He⁺ in a spherical cavity with a Neumann wall: Temple and Lehmann bounds

In atomic units, H = −½∇² − 2/r acts in the 3D continuum region r < 10, with ∂ψ/∂r = 0 at r = 10. Enclose E, the lowest level with ℓ = 3. Levels are counted within that sector.

Bounds, including intermediate ones, are rounded outwards (lower ones down, upper ones up). Gaps and percentages come from the printed numbers.

If E < ρ ≤ E₂, the second level, then (H − E)(H − ρ) ≥ 0. That gives Temple's E ≥ ⟨H⟩ − variance/(ρ − ⟨H⟩) whenever ⟨H⟩ < ρ. A polynomial with one node whose local energy Hψ/ψ is proved to exceed 0.01 shows that E₂ does too. Take ρ = 0.01.

Put r = 10x and write the radial function as r³ f(x). On 0 < x < 1,
  Hf = [−x f″ − 8f′ − 40f]/(200x).
The measure is x⁸ dx, and f needs f′(1) = −3f(1). The first three basis functions are
  f₁ = 4 − 3x,  Hf₁ = −(17/25)/x + 3/5
  f₂ = 5x − 4x²,  Hf₂ = −(1/5)/x − 16/25 + (4/5)x
  f₃ = 6x² − 5x³,  Hf₃ = −27/50 − (9/20)x + x²
i, j | ⟨fᵢ, fⱼ⟩ | ⟨fᵢ, Hfⱼ⟩ | ⟨Hfᵢ, Hfⱼ⟩
1, 1 | 97/495 | −2/75 | 71/17500
1, 2 | 2/11 | −593/24750 | 1171/315000
2, 2 | 73/429 | −53/2475 | 299/86625
1, 3 | 145/858 | −119/5500 | 379/110000
2, 3 | 29/182 | −206/10725 | 43/13200
3, 3 | 41/273 | −1709/100100 | 901/286000

Alone, f₁ has ⟨H⟩ = −66/485 ≈ −0.1361 and variance 0.002186. Subtracting 0.002186/0.1461 ≈ 0.0150 gives E ≥ −0.1511.
The 2×2 secular equation 2287500ε² + 170500ε − 24037 = 0 has roots −0.14634 and 0.071805 (rounded up), so E ≤ −0.14634. Lehmann's vector, which maximizes the Temple bound, is near
  f = 2f₁ − f₂ = 8 − 11x + 4x²,
  Hf = −(29/25)/x + 46/25 − (4/5)x,
with ⟨H⟩ = −5187/36475 ≈ −0.14221 and variance 9.937e-4. Subtracting 9.937e-4/0.1522 ≈ 0.00653 gives E ≥ −0.14874.
The 3×3 secular equation ε³ − 0.3213625ε² − 0.06187557ε + 0.001158423 ≈ 0 has roots −0.14835, 0.017259 and 0.45246 (rounded up), so E ≤ −0.14835. Lehmann's vector is near
  f = 8f₁ − 6f₂ + f₃ = 32 − 54x + 30x² − 5x³,
  Hf = −(106/25)/x + 81/10 − (21/4)x + x²,
with ⟨H⟩ ≈ −0.14397 and variance 7.268e-4. Subtracting 7.268e-4/0.1540 ≈ 0.00472 gives E ≥ −0.14869.

More polynomials close the gap, which is given relative to Δ = E₂ − E ≈ 0.159:
functions | Ritz upper | Temple with Ritz's vector | Lehmann lower | gap/Δ | seconds
1 | −0.136 | −0.152 | −0.152 | 0.10 | 0.001
2 | −0.1463 | −0.1525 | −0.1487 | 0.015 | 0.002
3 | −0.14835 | −0.15004 | −0.14869 | 0.0021 | 0.002
4 | −0.148632 | −0.148883 | −0.148680 | 3.0e-4 | 0.004
6 | −0.1486576 | −0.1486591 | −0.1486588 | 7.5e-6 | 0.006
8 | −0.1486577460 | −0.1486577480 | −0.1486577475 | 9.4e-9 | 0.008

At ρ = 0.01, raising the lower bound from −0.14869 to −0.1486577475 closes 9.5% of the 3-function gap.

The sector's lowest level of H + g/r is concave in g, with slope ⟨1/r⟩. Local-energy bounds put it above −0.1473117 at g = 0.01, above −0.1500056 at g = −0.01 and below −0.1486577 at g = 0. The two chords give 0.13460 ≤ ⟨1/r⟩ ≤ 0.13479.